Proving the ground-state spin of a seven-site cluster with 18 bonds as a hopping varies

The seven sites have one orbital each, and the 18 bonds are 1–2–3–4–5, 1–3, 1–4, 1–5, 1–6, 1–7, 2–4, 2–5, 2–6, 2–7, 3–5, 3–6, 3–7, 4–6 and 4–7. The Hamiltonian is H = −t Σ hᵢⱼ + U Σ nᵢ↑nᵢ↓, where hᵢⱼ = Σσ (c†ᵢσ cⱼσ + h.c.) hops along a bond. Here t = 1 and U = 8, so energies are in units of t.

Let H(λ) be this Hamiltonian with the hopping on 1–2, 1–3, 1–4, 2–3, 2–4 and 3–4 multiplied by λ. E(S) is the finite model's lowest energy with nine electrons and total spin S. Which spin is lowest at each point of 0.2 ≤ λ ≤ 0.8?

Lower bounds are rounded down, intervals where the spin is proved are rounded inwards, and those that contain a crossing outwards. Percentages come from the printed intervals.

Values on a grid prove nothing in between, but each E is a minimum of functions linear in λ, and so is concave. It therefore lies above the chord through any two lower bounds, between their points, and below the straight line ⟨H(λ)⟩ of any one trial state, whose slope is that state's hopping energy on the scaled bonds per unit λ. The lower bounds below come from verified Cholesky factorizations (the numbers of multiplets are 490 for S = 1/2 and 224 for S = 3/2; 0.3 s in all), and the lines from the lowest state at each point, rounded upwards.

λ | E(1/2) ≥ | line above E(1/2) | E(3/2) ≥ | line above E(3/2) | other spins ≥
0.2 | 10.9551 | 10.9266 + 0.1431λ | 11.0945 | 11.0944 + 0.0012λ | 12.2229
0.4 | 10.9627 | 10.9892 − 0.0658λ | 10.9675 | 11.4786 − 1.2775λ | 11.8843
0.404 | 10.9625 | 10.9908 − 0.0699λ | 10.9624 | 11.48 − 1.2809λ | 11.8772
0.8 | 10.8562 | 11.2246 − 0.4603λ | 10.3896 | 11.675 − 1.6065λ | 11.1339

The lines above E(1/2) from λ = 0.2 and 0.4 meet at λ ≈ 0.2997, at a height of 10.9695. The nearest rival chord, under E(3/2), is at 11.0312 there and clears both ends too, so S = 1/2 on that whole interval. Between λ = 0.2 and 0.4, the chord under E(3/2) minus the line 10.9266 + 0.1431λ above E(1/2) goes from 0.13928 to −0.01634, which gives S = 1/2 from 0.2 up to 0.379. The points were chosen one at a time, each near the middle of a long stretch that was still open. Using every interval's chords and the lines from its two ends, they decide this much:

point added | proved | share of the range left open
0.2 and 0.8 | S = 1/2 on (0.2, 0.305); S = 3/2 on (0.477, 0.8) | 29%
0.4 | S = 1/2 on (0.2, 0.4033); S = 3/2 on (0.4049, 0.8) | 0.27%
0.404 | S = 1/2 on (0.2, 0.403866); S = 3/2 on (0.403992, 0.404) and (0.404017, 0.8) | 0.024%

The doublet and the quartet cross somewhere in 0.403866 ≤ λ ≤ 0.403992. At λ = 0.404 their lines' slopes are −0.0699 and −1.2809, so raising λ favours the quartet.